From DQ towards DQG, one inequality at a time: H₂NBHBHNH₂, (6e, 6o)

The model geometry is C2, with these bond lengths in Å: B1–N1, B2–N2 1.39; B1–B2 1.67; N1–H1, N2–H5 1.01; N1–H2, N2–H6 1.01; B1–H3, B2–H4 1.18. Angles: B2–B1–N1 123°, H3–B1–N1 114°, H1–N1–B1 124°, H2–N1–B1 124°. Dihedrals: N2–B2–B1–N1 91°, B2–B1–N1–H1 178°, H2–N1–B1–B2 0°, H4–B2–B1–N1 −90°, H3–B1–N1–H1 about −1°. H is the Coulomb Hamiltonian of 6 electrons in the 6 natural orbitals of a ¹A CASSCF/def2-SVP solution, with 12 inner orbitals (6 a, 6 b) kept full. This finite model is defined by its integrals in double precision, and its lower bounds say nothing about the continuum.

Orbitals (C2 labels; main atomic weights):
1 (a): σ(B1–B2); B 2p 68%, B 2s 29%
2 (a): π(B–N); N 2p 71%, B 2p 20%
3 (b): π(B–N); N 2p 73%, B 2p 17%
4 (a): mixed; B 2p 50%, N 2p 14%, non-valence 22%
5 (b): π*(B–N, B–B); B 2p 48%, N 2p 12%, non-valence 25%
6 (b): σ*(B1–B2); B 2p 49%, B 2s 41%

The determinant Φ with occupations |222000⟩ lies at −161.7065 hartree. E is H's lowest singlet eigenvalue, in millihartree (mEh) from there, and −E will be called the correlation energy. Starting from the DQ lower bound, how much does each short violated inequality of type G buy?

Energy bounds are rounded outwards (lower ones down, upper ones up). The gaps and percentages that follow come from the printed numbers.

⟨H⟩ is linear in the one- and two-electron density matrices (the moments), so its minimum under conditions that every state obeys is a lower bound, here certified in interval arithmetic. The minimizing moments are called the optimum. With annihilators a, occupations n = a†a and their total N, ⟨B†B⟩ ≥ 0 for any linear combination B of monomials aa (D), a†a† (Q) or a†a (G). The moments are spin-invariant, and obey the sum rules ⟨X(N − 6)⟩ = ⟨XS_z⟩ = 0 for X = 1 or a†a.

Full CI (92 ¹A functions) gives a state Ψ with the leading weights |222000⟩ 0.974, |211110⟩ 0.010, |022002⟩ 0.0046, |220200⟩ 0.0033, |202200⟩ 0.0029, |220020⟩ 0.0022 and occupations 1.989, 1.979, 1.978, 0.023, 0.020, 0.011. Ψ proves E ≤ −41.495 and is numerically exact, so a lower bound's gap to that is its own slack. DQ gives E ≥ −66.4, a gap of 60% of the correlation energy, and DQG gives E ≥ −42.414 (2.2%, in 0.07 s). Each step below finds a few monomials that expose a violation in the last optimum, imposes the condition on all their combinations (a small block of its matrix), and minimizes again. Progress is given as a share of the way from DQ to DQG. Moments are uncertified, and those of the DQ optimum include the occupations 1.978, 1.977, 1.977, 0.023, 0.023, 0.022.

Step 1. The optimum violates G on orbitals 4 [mixed] and 5 [π*(B–N, B–B)]. Take B₁ = a†₅↑a₄↓ and B₂ = a†₄↑a₅↓.
rounded mean of | Ψ | DQ
B₁†B₁ = n₄↓(1−n₅↑) = n₄↓ − n₄↓n₅↑ | 0.006 | −0.004
B₂†B₂ = (1−n₄↑)n₅↓ = n₅↓ − n₄↑n₅↓ | 0.005 | −0.004
B₁†B₂ = a†₄↓a₅↑a†₄↑a₅↓ = −a†₄↑a†₄↓a₅↓a₅↑ | −0.005 | −0.011
The last column's −0.004 for B₁ is already impossible, and the cross term makes it worse. For B = B₁ + B₂, ⟨B†B⟩ = −0.004 − 0.004 − 2×0.011 = −0.030, against 0.001 in Ψ. Then E ≥ −63.1, up by 3.3, and 14% of the way.

Step 2. The optimum violates G on orbital 1 [σ(B1–B2)]. For B = a†₁↑a₁↓, B†B = (1−n₁↑)n₁↓ = n₁↓ − n₁↑n₁↓ has the rounded mean 0.000 in Ψ, but −0.009 in that optimum. Then E ≥ −60.0, up by 3.1, and 27% of the way.

Step 3. The optimum violates G on orbitals 3 [π(B–N)] and 4 [mixed]. Take B₁ = a†₄↓a₃↓ and B₂ = a†₃↑a₄↑.
rounded mean of | Ψ | after step 2
B₁†B₁ = n₃↓(1−n₄↓) = n₃↓ − n₃↓n₄↓ | 0.984 | 0.971
B₂†B₂ = (1−n₃↑)n₄↑ = n₄↑ − n₃↑n₄↑ | 0.006 | 0.001
B₁†B₂ = a†₃↓a₄↓a†₃↑a₄↑ = a†₃↑a†₃↓a₄↓a₄↑ | −0.057 | −0.098
In the last column the cross term's size exceeds the Cauchy–Schwarz limit √(0.971×0.001) = 0.031. For B = B₁ + 7B₂, ⟨B†B⟩ = 0.971 + 49×0.001 − 14×0.098 = −0.352, against 0.480 in Ψ. Then E ≥ −59.9, up by 0.1, and 27% of the way.

Step 4. The optimum violates G on orbitals 4 [mixed] and 5 [π*(B–N, B–B)]. Take B₁ = a†₅↑a₅↓ and B₂ = a†₄↑a₄↓.
rounded mean of | Ψ | after step 3
B₁†B₁ = (1−n₅↑)n₅↓ = n₅↓ − n₅↑n₅↓ | 0.005 | 0.000
B₂†B₂ = (1−n₄↑)n₄↓ = n₄↓ − n₄↑n₄↓ | 0.005 | 0.000
B₁†B₂ = a†₅↓a₅↑a†₄↑a₄↓ = a†₄↑a†₅↓a₅↑a₄↓ | −0.005 | −0.009
In the last column B₁ has a mean square of about zero, which by Cauchy–Schwarz leaves no room for such a cross term. For B = B₁ + B₂, ⟨B†B⟩ = 0.000 + 0.000 − 2×0.009 = −0.018, against 0.000 in Ψ. Then E ≥ −57.7, up by 2.2, and 36% of the way.

Step 5. The optimum violates G on orbitals 2, 3 [π(B–N)], 4 [mixed] and 5 [π*(B–N, B–B)]. Take B₁ = a†₅↑a₂↓, B₂ = a†₄↑a₃↓ and B₃ = a†₃↑a₄↓.
rounded mean of | Ψ | after step 4
B₁†B₁ = n₂↓(1−n₅↑) = n₂↓ − n₂↓n₅↑ | 0.985 | 0.980
B₂†B₂ = n₃↓(1−n₄↑) = n₃↓ − n₃↓n₄↑ | 0.984 | 0.975
B₃†B₃ = (1−n₃↑)n₄↓ = n₄↓ − n₃↑n₄↓ | 0.006 | 0.010
B₁†B₂ = a†₂↓a₅↑a†₄↑a₃↓ = −a†₂↓a†₄↑a₅↑a₃↓ | −0.005 | −0.004
B₁†B₃ = a†₂↓a₅↑a†₃↑a₄↓ = −a†₂↓a†₃↑a₅↑a₄↓ | −0.050 | −0.092
B₂†B₃ = a†₃↓a₄↑a†₃↑a₄↓ = −a†₃↑a†₃↓a₄↓a₄↑ | 0.057 | 0.093
For B = B₁ − B₂ + 8B₃, the last column gives ⟨B†B⟩ = 0.980 + 0.975 + 64×0.010 + 2×0.004 − 16×0.092 − 16×0.093 = −0.357, against 0.651 in Ψ. Then E ≥ −57.7, with no visible gain.

Step 6. The optimum violates G on orbitals 1 [σ(B1–B2)], 2, 3 [π(B–N)] and 6 [σ*(B1–B2)]. Take B₁ = a†₆↓a₁↓, B₂ = a†₂↑a₃↑ and B₃ = a†₁↑a₆↑.
rounded mean of | Ψ | after step 5
B₁†B₁ = n₁↓(1−n₆↓) = n₁↓ − n₁↓n₆↓ | 0.9942 | 0.9896
B₂†B₂ = (1−n₂↑)n₃↑ = n₃↑ − n₂↑n₃↑ | 0.0102 | 0.0129
B₃†B₃ = (1−n₁↑)n₆↑ = n₆↑ − n₁↑n₆↑ | 0.0051 | 0.0093
B₁†B₂ = a†₁↓a₆↓a†₂↑a₃↑ = −a†₁↓a†₂↑a₆↓a₃↑ | 0.0000 | 0.0062
B₁†B₃ = a†₁↓a₆↓a†₁↑a₆↑ = a†₁↑a†₁↓a₆↓a₆↑ | −0.0687 | −0.0941
B₂†B₃ = a†₃↑a₂↑a†₁↑a₆↑ = −a†₁↑a†₃↑a₆↑a₂↑ | −0.0001 | 0.0087
For B = B₁ − 4B₂ + 7B₃, the last column gives ⟨B†B⟩ = 0.9896 + 16×0.0129 + 49×0.0093 − 8×0.0062 − 14×0.0941 − 56×0.0087 = −0.2025, against 0.4511 in Ψ. Then E ≥ −57.4, up by 0.3, and 38% of the way.

Step 7. The optimum violates G on orbitals 3 [π(B–N)], 5 [π*(B–N, B–B)] and 6 [σ*(B1–B2)]. Take B₁ = a†₃↑a₆↑ and B₂ = a†₅↑a₆↑.
rounded mean of | Ψ | after step 6
B₁†B₁ = (1−n₃↑)n₆↑ = n₆↑ − n₃↑n₆↑ | 0.0002 | 0.0018
B₂†B₂ = (1−n₅↑)n₆↑ = n₆↑ − n₅↑n₆↑ | 0.0053 | 0.0010
B₁†B₂ = −n₆↑a†₅↑a₃↑ | 0.0000 | 0.0054
In the last column the cross term's size exceeds the Cauchy–Schwarz limit √(0.0018×0.0010) = 0.0013. For B = B₁ − B₂, ⟨B†B⟩ = 0.0018 + 0.0010 − 2×0.0054 = −0.0080, against 0.0055 in Ψ. Then E ≥ −57.3, up by 0.1, and 38% of the way.

Step 8. The optimum violates G on orbitals 1 [σ(B1–B2)] and 2 [π(B–N)]. For B = a†₁↑a₂↑, B†B = (1−n₁↑)n₂↑ = n₂↑ − n₁↑n₂↑ has the mean 0.006 in Ψ, but −0.003 in that optimum. Then E ≥ −57.1, up by 0.2, and 39% of the way.

Step 9. The optimum violates G on orbitals 1 [σ(B1–B2)], 2, 3 [π(B–N)] and 6 [σ*(B1–B2)]. Take B₁ = a†₆↓a₁↓, B₂ = a†₃↑a₂↑ and B₃ = a†₁↑a₆↑.
rounded mean of | Ψ | after step 8
B₁†B₁ = n₁↓(1−n₆↓) = n₁↓ − n₁↓n₆↓ | 0.9942 | 0.9896
B₂†B₂ = n₂↑(1−n₃↑) = n₂↑ − n₂↑n₃↑ | 0.0108 | 0.0128
B₃†B₃ = (1−n₁↑)n₆↑ = n₆↑ − n₁↑n₆↑ | 0.0051 | 0.0100
B₁†B₂ = a†₁↓a₆↓a†₃↑a₂↑ = −a†₁↓a†₃↑a₆↓a₂↑ | −0.0001 | 0.0037
B₁†B₃ = a†₁↓a₆↓a†₁↑a₆↑ = a†₁↑a†₁↓a₆↓a₆↑ | −0.0687 | −0.0907
B₂†B₃ = a†₂↑a₃↑a†₁↑a₆↑ = −a†₁↑a†₂↑a₆↑a₃↑ | 0.0000 | 0.0095
For B = B₁ − 5B₂ + 8B₃, the last column gives ⟨B†B⟩ = 0.9896 + 25×0.0128 + 64×0.0100 − 10×0.0037 − 16×0.0907 − 80×0.0095 = −0.2986, against 0.4924 in Ψ. Then E ≥ −56.6, up by 0.5, and 41% of the way.

Step 10. The optimum violates G on orbitals 1 [σ(B1–B2)], 2 [π(B–N)], 4 [mixed], 5 [π*(B–N, B–B)] and 6 [σ*(B1–B2)]. Take B₁ = a†₁↑a₄↑, B₂ = a†₆↑a₅↑ and B₃ = a†₁↑a₂↑.
rounded mean of | Ψ | after step 9
B₁†B₁ = (1−n₁↑)n₄↑ = n₄↑ − n₁↑n₄↑ | 0.0002 | 0.0081
B₂†B₂ = n₅↑(1−n₆↑) = n₅↑ − n₅↑n₆↑ | 0.0098 | 0.0049
B₃†B₃ = (1−n₁↑)n₂↑ = n₂↑ − n₁↑n₂↑ | 0.0055 | 0.0014
B₁†B₂ = a†₄↑a₁↑a†₆↑a₅↑ = a†₄↑a†₆↑a₅↑a₁↑ | 0.0000 | 0.0064
B₁†B₃ = (1 − n₁↑)a†₄↑a₂↑ | 0.0000 | −0.0021
B₂†B₃ = a†₅↑a₆↑a†₁↑a₂↑ = a†₁↑a†₅↑a₆↑a₂↑ | 0.0008 | 0.0034
For B = B₁ − B₂ + B₃, the last column gives ⟨B†B⟩ = 0.0081 + 0.0049 + 0.0014 − 2×0.0064 − 2×0.0021 − 2×0.0034 = −0.0094, against 0.0139 in Ψ. Then E ≥ −56.5, up by 0.1, and 41% of the way.

Some later steps, taken in the same way:
step | type | the block's lowest eigenvalue | E ≥ | of the way | gap over −E
15 | G | −0.0016 | −55.9 | 44% | 35%
20 | G | −0.0013 | −55.5 | 45% | 34%
30 | G | −0.00026 | −55.3 | 46% | 33%
40 | G | −0.000068 | −55.2 | 47% | 33%

At step 10, withdrawing the block of step 1, 2, 3, 4, 5, 6, 7, 8, 9 or 10 would cost 3.6, 0.3, under 0.1, 2.4, under 0.1, 0.9, under 0.1, under 0.1, 0.4 or 0.1 mEh. After step 40, the whole matrix still has an eigenvalue of −0.050 in G.